Young-diagram inequalities for an SU(5) strip with three sites, one square and three pentagons per cell

For each n ∈ ℤ, the sites aₙ, bₙ and cₙ have five states (colours), P swaps two sites, and

H = Σₙ [P(aₙ, cₙ) + P(cₙ, bₙ₊₁) + P(aₙ, aₙ₊₁) + P(bₙ, bₙ₊₁) + P(bₙ, aₙ₊₁)].

Bound the ground-state energy per cell, e, in exact rationals.

Bounds are rounded outwards (lower ones down, upper ones up), but values after ≈ are rounded to the nearest. The gap and percentages come from the printed bounds.

Averaged over n, let x = ⟨P(aₙ, cₙ) + P(cₙ, bₙ₊₁)⟩/2, y = ⟨P(aₙ, aₙ₊₁) + P(bₙ, bₙ₊₁)⟩/2 and z = ⟨P(bₙ, aₙ₊₁)⟩, so that e = 2x + 2y + z. A block here is two groups of sites, with one coupling inside each and one between them. The sum P(A) of all swaps in a group equals Σ(column − row) over the boxes of its Young diagram, which has at most five rows and is written by row lengths. The swaps across are P(A; B) = P(A ∪ B) − P(A) − P(B), and α⊗β → γ gives the diagrams of A, B and A ∪ B. A block's lowest level, averaged over its images under the lattice's symmetries, is a linear inequality on the means, and a linear program combines these.

Single bonds give x ≥ −1, y ≥ −1 and z ≥ −1, so e ≥ −2 − 2 − 1 = −5. Such blocks of three, four, five or six gain nothing in x, y and z alone.

Bring in the uncoupled p = ⟨P(bₙ, cₙ) + P(cₙ, aₙ₊₁)⟩/2, which must cancel in the end:
- P(b₁, c₁, c₂, a₃; a₂, b₂) is least for [211]⊗[11] → [21111], at −9 + 2 + 1 = −6, so x + y + z + p ≥ −3.
- 2P(c₁, a₂; a₁) − P(c₁, a₂) is least for [11]⊗[1] → [111], at 2(−3 + 1) − (−1) = −3, tied with [2]⊗[1] → [21], so 2x + 2y − p ≥ −3.
Then e = (2/3)(x + y + z + p) + (2/3)(2x + 2y − p) + (1/3)z ≥ −2 − 2 − 1/3 = −13/3 ≈ −4.3333. An optimal point is x = −2/3, y = −1, z = −1, p = −1/3.

Bring in the uncoupled q = ⟨P(aₙ, bₙ)⟩, which must cancel in the end:
- P(b₁, c₁, c₂, a₃; a₂, b₂) − P(a₂, b₂) is least for [1111]⊗[2] → [21111], at (−9 + 6 − 1) − 1 = −5, tied with [211]⊗[11] → [21111], [211]⊗[2] → [2211] and [22]⊗[2] → [222], so 2x + 2y + 2z + 2p − q ≥ −5.
- P(a₁, b₁, b₂, c₂, a₃; a₂) is least for [2111]⊗[1] → [21111], at −9 + 5 = −4, so x + 2y + z + q ≥ −4.
- 2P(b₁, c₁; a₁) − P(b₁, c₁) is least for [11]⊗[1] → [111], at 2(−3 + 1) − (−1) = −3, tied with [2]⊗[1] → [21], so 2x − p + 2q ≥ −3.
Then e = (4/13)(2x + 2y + 2z + 2p − q) + (2/13)(x + 2y + z + q) + (7/13)(2x + 2y − p) + (1/13)(2x − p + 2q) + (3/13)z ≥ −20/13 − 8/13 − 21/13 − 3/13 − 3/13 = −55/13 ≈ −4.2308. An optimal point is x = −12/13, y = −9/13, z = −1, p = −3/13, q = −9/13.

All two-group blocks of up to six among seven consecutive sites (ordered a₁, b₁, c₁, a₂, …), with 12 unknowns, give e ≥ −167/41 ≈ −4.0732 from 9 inequalities, a separate certificate that is not printed. The uncoupled p and q were picked with hindsight, by trying subsets of the means in this program's certificate.

From above, take products of antisymmetrized blocks. A swap is −1 inside one, and between blocks its mean is the chance of equal colours. Periods of 1, 2, 3 and 4 cells were searched.
- Single sites, repeated every two cells: give colour 1 to a₁, b₁, colour 2 to c₁, a₂ and colour 3 to b₂, c₂. Then x = 0, y = 0 and z = 0, so e ≤ 0.
- Pairs, repeated every three cells: antisymmetrize a₁c₁ in colours {1, 2}, a₂a₃ in colours {3, 4}, b₂b₃ in colours {3, 5} and c₃b₄ in colours {1, 2}; give colour 1 to c₂. Then x = (−2×1 + 4×0)/6 = −1/3, y = (4×0 − 2×1)/6 = −1/3 and z = (2×0 + 1/4)/3 = 1/12, so e ≤ −5/4 = −1.25.
- Up to five sites, repeated every three cells: antisymmetrize a₁c₁a₂c₂ in colours {1, 2, 3, 4} and b₂a₃b₃c₃b₄ in a singlet. Then x = (−4×1 + 2×1/5)/6 = −3/5, y = (−3×1 + 3×1/5)/6 = −2/5 and z = (2×1/5 − 1)/3 = −1/5, so e ≤ −11/5 = −2.2.

Numerically, weighted clusters of 7 sites certify e ≥ −3.885 (0.1 s for the best cluster tried), and a matrix-product state of bond dimension 32 certifies e ≤ −2.715 (35 s). The gap between the rational bounds −167/41 (from all two-group blocks) and −11/5 is 1.87, about 50% of the best upper bound's depth below the infinite-temperature energy of 1.

The matrix-product state has x = −0.680, y = −0.396, z = −0.563, p = −0.106 and q = −0.046 (uncertified).